Weighted Anderson clusters for the spin-(1, 3/2, ½) Heisenberg comb with two-spin teeth

Each cell n ∈ ℤ has spins aₙ, bₙ and cₙ of lengths 1, 3/2 and ½ (ħ = 1), and

H = Σₙ [aₙ·aₙ₊₁ + 2 aₙ·bₙ + bₙ·cₙ].

Bound the ground-state energy per cell, e, by sharing each coupling among its copies in a finite cluster, equally and then optimally.

Gaps and percentage ranges come from the printed, rounded bounds, and the ranges are rounded outwards (lower ends down, upper ends up).

If the translates of K add up to H, then e is at least K's lowest level. All bounds are verified and rounded outwards. On the consecutive sites a₁, b₁, c₁, a₂ (written a₁…a₂), equal shares give

K = a₁·a₂ + 2 a₁·b₁ + b₁·c₁.

The sectors of K begin at −5.25 for total spin 0 (2 multiplets), −6.8641 for 1 (5), −5.315 for 2 (5), −1.25 for 3 (3) and 4.75 for 4 (1). So e ≥ −6.865.

On a₁…a₃, equal shares give

K = (1/2) (a₁·a₂ + a₂·a₃ + b₁·c₁ + b₂·c₂) + a₁·b₁ + a₂·b₂.

The lowest sectors of K begin at −6.050 for total spin 0 (25 multiplets), −6.721 for 1 (64), −6.111 for 2 (77) and −5.275 for 3 (65). So e ≥ −6.721.

The lowest multiplet has ⟨a₁·a₂⟩ = −0.63 and ⟨a₂·a₃⟩ = −1.08; ⟨a₁·b₁⟩ = −2.42 and ⟨a₂·b₂⟩ = −2.24; ⟨b₁·c₁⟩ = −1.228 and ⟨b₂·c₂⟩ = −1.196. To first order, moving part of a positive coupling to a copy with a higher mean raises the level. Optimizing and rounding gives

K = 0.6 a₁·a₂ + 0.4 a₂·a₃ + 0.4 a₁·b₁ + 1.6 a₂·b₂ + 0.2 b₁·c₁ + 0.8 b₂·c₂.

The lowest sectors of K begin at −6.359 for total spin 0, −6.650 for 1, −6.369 for 2 and −5.810 for 3. So e ≥ −6.650.

Matrix-product states of bond dimension χ give e ≤ −6.028 (χ = 2), −6.463 (χ = 4), −6.555 (χ = 8), −6.559 (χ = 16) and −6.560 (χ = 32 to 48). For 8 of the 13 clusters tried, picked by their results, the table has the lower bound with equal shares, that level's total spin, and the bound with optimized shares. A gap is the distance to −6.560 as a fraction of |e| ≈ 6.560.

cluster | spins | states | equal shares | total spin | gap | optimized | gap | time
a₁…a₂ | 4 | 72 | −6.865 | 1 | 4.6% | −6.865 | 4.6% | 0.01 s
a₁…b₂ | 5 | 288 | −6.833 | ½ | 4.2% | −6.828 | 4.1% | 0.02 s
a₁…c₂ | 6 | 576 | −6.828 | 0 | 4.1% | −6.828 | 4.1% | 0.02 s
c₁…c₃ | 7 | 1152 | −6.828 | ½ | 4.1% | −6.828 | 4.1% | 0.01 s
a₁…a₃ | 7 | 1728 | −6.721 | 1 | 2.5% | −6.650 | 1.4% | 0.06 s
b₁…b₃ | 7 | 2304 | −6.844 | degenerate | 4.3% | −6.828 | 4.1% | 0.04 s
a₁…b₃ | 8 | 6912 | −6.705 | ½ | 2.2% | −6.641 | 1.2% | 0.1 s
a₁…c₃ | 9 | 13824 | −6.700 | 0 | 2.1% | −6.641 | 1.2% | 0.4 s

So −6.641 ≤ e ≤ −6.560. The lower bound comes from the row a₁…c₃, whose shares are listed below. Optimized, a₁…a₃ already beats the −6.700 of nine spins with equal shares. The cluster b₁…b₃, which cuts a₁·a₂, a₁·b₁ on the left and a₃·a₄, b₃·c₃ on the right, leaves an optimized gap of 0.268, which is 3.0 times the 0.090 of a₁…a₃, which cuts a₀·a₁ on the left and a₃·a₄, a₃·b₃ on the right. On a₁…a₃ optimizing gains 0.071. With the rest kept equal, reweighting aₙ·aₙ₊₁ and bₙ·cₙ alone recovers 61% of the unrounded gain; aₙ·bₙ alone, 75% (separate gains need not add up).

On a₁…c₃, the rounded shares below, listed from left to right, prove e ≥ −6.641. At the optimum, some state of the lowest level gives all copies of a term one mean. The means are uncertified.

term | copies' means at equal shares | new shares | common mean at the optimum | trial state
aₙ·aₙ₊₁ | −0.83, −0.83 | 0.5, 0.5 | −0.769 | −0.609
aₙ·bₙ | −2.36, −2.24, −2.36 | 0.24, 1.52, 0.24 | −2.328 | −2.360
bₙ·cₙ | −1.23, −1.23, −1.23 | 0.06, 0.88, 0.06 | −1.216 | −1.231

The classical energy is −4.75, so fluctuations deepen it by 38.1 to 39.9%. Linear spin-wave theory gives −6.2573, above [−6.641, −6.560].

With coupling J on aₙ·aₙ₊₁ and bₙ·cₙ, the cluster a₁…a₃ has these rounded best shares. The upper bounds use χ ≤ 16.

J | equal-share bound | shares of aₙ·aₙ₊₁ | aₙ·bₙ | bₙ·cₙ | e ≥ | e ≤
0.25 | −5.355 | 0.15, 0.1 | 0.55, 1.45 | 0.05, 0.2 | −5.3437 | −5.3344
0.5 | −5.764 | 0.3, 0.2 | 0.5, 1.5 | 0.1, 0.4 | −5.734 | −5.706
1.5 | −7.808 | 0.9, 0.6 | 0.4, 1.6 | 0.3, 1.2 | −7.704 | −7.531
2 | −8.974 | 1, 1 | 0.25, 1.75 | 0.25, 1.75 | −8.844 | −8.589